Traces of powers of H for eight Pauli strings on three qubits

Each site has a spin ½ with Pauli matrices X, Y, Z, and a string is a product of these. From symmetries and four moments of the spectrum, bound the lowest eigenvalue E₀ of
  (a) H = X₂ − Z₂ + Y₁Z₂ − Z₁Z₃ + Z₁Y₃ − X₂Y₃ − Z₁X₂X₃ + X₁X₂Z₃
  (b) H = −X₂ + Z₂ − Y₁Z₂ + Z₁Z₃ + Z₁Y₃ + X₂Y₃ + Z₁X₂X₃ + X₁X₂Z₃

Bounds are rounded outwards (lower ones down, upper ones up). Percentages come from the rounded numbers as printed.

(a) Let τ be the trace divided by 8, which picks out the constant term. Then τ(H) = 0 and τ(H²) = 1 + 1 + 1 + 1 + 1 + 1 + 1 + 1 = 8. The commuting pairs give
  2(X₂)(−Z₁Z₃) = −2Z₁X₂Z₃
  2(X₂)(Z₁Y₃) = 2Z₁X₂Y₃
  2(X₂)(−X₂Y₃) = −2Y₃
  2(X₂)(−Z₁X₂X₃) = −2Z₁X₃
  2(X₂)(X₁X₂Z₃) = 2X₁Z₃
  2(−Z₂)(Y₁Z₂) = −2Y₁
  2(−Z₂)(−Z₁Z₃) = 2Z₁Z₂Z₃
  2(−Z₂)(Z₁Y₃) = −2Z₁Z₂Y₃
  2(Y₁Z₂)(−Z₁X₂X₃) = 2X₁Y₂X₃
  2(Y₁Z₂)(X₁X₂Z₃) = 2Z₁Y₂Z₃
  2(Z₁Y₃)(−X₂Y₃) = −2Z₁X₂
  2(Z₁Y₃)(X₁X₂Z₃) = −2Y₁X₂X₃
  2(−Z₁X₂X₃)(X₁X₂Z₃) = −2Y₁Y₃
so H² = 8 − 2Z₁X₂Z₃ + 2Z₁X₂Y₃ − 2Y₃ − 2Z₁X₃ + 2X₁Z₃ − 2Y₁ + 2Z₁Z₂Z₃ − 2Z₁Z₂Y₃ + 2X₁Y₂X₃ + 2Z₁Y₂Z₃ − 2Z₁X₂ − 2Y₁X₂X₃ − 2Y₁Y₃. Pairing equal strings, τ(H³) = 0 and τ(H⁴) = 8² + 2² + 2² + 2² + 2² + 2² + 2² + 2² + 2² + 2² + 2² + 2² + 2² + 2² = 116.

By Samuelson's inequality, a value taken by a fraction w of a list is within √(variance·(1/w − 1)) of its mean. With w = 1/8, E₀ ≥ −√(8·7) = −2√14 ≥ −7.4834.

The same inequality holds for the spectrum of (H − 1)². For (H − a)², the mean is τ(H²) + a² and the variance is τ(H⁴) − τ(H²)² − 4aτ(H³) + 4a²τ(H²). Here the mean is 8 + 1 = 9 and the variance is 116 − 64 + 32 = 84. So (E₀ − 1)² ≤ 9 + √(84·7) = 9 + 14√3, and E₀ ≥ −4.7662.

The best mixed state proportional to (H − b)² has as its energy the lower root of τ(H²)x² − τ(H³)x − τ(H²)². From 8x² − 64 = 0, E₀ ≤ −2√2 ≤ −2.8284. To do better, take the state (unnormalized, with Z = 1 on ↑):
  7|↑↑↑⟩ + (−3 − 2i)|↑↑↓⟩ + (−5 + 2i)|↑↓↑⟩ + (2 + 3i)|↑↓↓⟩ + (3 − 2i)|↓↑↑⟩ + (3 + 4i)|↓↑↓⟩ + (−2 − i)|↓↓↑⟩ − 2|↓↓↓⟩ on sites 1, 2 and 3, with ⟨X₂⟩ = ⟨X₁X₂Z₃⟩ = −114/151, ⟨Z₂⟩ = 49/151, ⟨Y₁Z₂⟩ = −70/151, ⟨Z₁Y₃⟩ = −98/151, ⟨Z₁Z₃⟩ = 63/151, ⟨X₂Y₃⟩ = 56/151, ⟨Z₁X₂X₃⟩ = 82/151
This gives ⟨H⟩ = −114/151 − 49/151 − 70/151 − 63/151 − 98/151 − 56/151 − 82/151 − 114/151 = −646/151 ≤ −4.2781.

Hence −4.7662 ≤ E₀ ≤ −4.2781, a gap of 11% of the trial energy's depth below the spectrum's mean (at 0). Numerically (uncertified) E₀ ≈ −4.3124, so the lower bound has 93% of the slack.

(b) Here τ(H²) = 1 + 1 + 1 + 1 + 1 + 1 + 1 + 1 = 8. The commuting pairs give
  2(−X₂)(Z₁Z₃) = −2Z₁X₂Z₃
  2(−X₂)(Z₁Y₃) = −2Z₁X₂Y₃
  2(−X₂)(X₂Y₃) = −2Y₃
  2(−X₂)(Z₁X₂X₃) = −2Z₁X₃
  2(−X₂)(X₁X₂Z₃) = −2X₁Z₃
  2(Z₂)(−Y₁Z₂) = −2Y₁
  2(Z₂)(Z₁Z₃) = 2Z₁Z₂Z₃
  2(Z₂)(Z₁Y₃) = 2Z₁Z₂Y₃
  2(−Y₁Z₂)(Z₁X₂X₃) = 2X₁Y₂X₃
  2(−Y₁Z₂)(X₁X₂Z₃) = −2Z₁Y₂Z₃
  2(Z₁Y₃)(X₂Y₃) = 2Z₁X₂
  2(Z₁Y₃)(X₁X₂Z₃) = −2Y₁X₂X₃
  2(Z₁X₂X₃)(X₁X₂Z₃) = 2Y₁Y₃
so H² = 8 − 2Z₁X₂Z₃ − 2Z₁X₂Y₃ − 2Y₃ − 2Z₁X₃ − 2X₁Z₃ − 2Y₁ + 2Z₁Z₂Z₃ + 2Z₁Z₂Y₃ + 2X₁Y₂X₃ − 2Z₁Y₂Z₃ + 2Z₁X₂ − 2Y₁X₂X₃ + 2Y₁Y₃. Pairing equal strings, τ(H³) = 0 and τ(H⁴) = 8² + 2² + 2² + 2² + 2² + 2² + 2² + 2² + 2² + 2² + 2² + 2² + 2² + 2² = 116.

With w = 1/8, E₀ ≥ −√(8·7) = −2√14 ≥ −7.4834.

The same inequality holds for the spectrum of (H − 1)². Here the mean is 8 + 1 = 9 and the variance is 116 − 64 + 32 = 84. So (E₀ − 1)² ≤ 9 + √(84·7) = 9 + 14√3, and E₀ ≥ −4.7662.

From 8x² − 64 = 0, E₀ ≤ −2√2 ≤ −2.8284. To do better, take the state:
  (2 − 2i)|↑↑↑⟩ + (−3 + i)|↑↑↓⟩ + (1 − 4i)|↑↓↑⟩ − 6|↑↓↓⟩ + (−1 + 2i)|↓↑↑⟩ − 2|↓↑↓⟩ + (−3 + i)|↓↓↑⟩ + (−1 + 2i)|↓↓↓⟩ on sites 1, 2 and 3, with ⟨X₂⟩ = 14/19, ⟨Z₂⟩ = −41/95, ⟨Y₁Z₂⟩ = 54/95, ⟨Z₁Y₃⟩ = −54/95, ⟨Z₁Z₃⟩ = −27/95, ⟨X₂Y₃⟩ = −42/95, ⟨X₁X₂Z₃⟩ = −68/95, ⟨Z₁X₂X₃⟩ = −12/19
This gives ⟨H⟩ = −14/19 − 41/95 − 54/95 − 27/95 − 54/95 − 42/95 − 12/19 − 68/95 = −416/95 ≤ −4.3789.

Hence −4.7662 ≤ E₀ ≤ −4.3789, a gap of 8.8% of the trial energy's depth below the spectrum's mean (at 0). Numerically E₀ ≈ −4.4024, so the lower bound has 94% of the slack.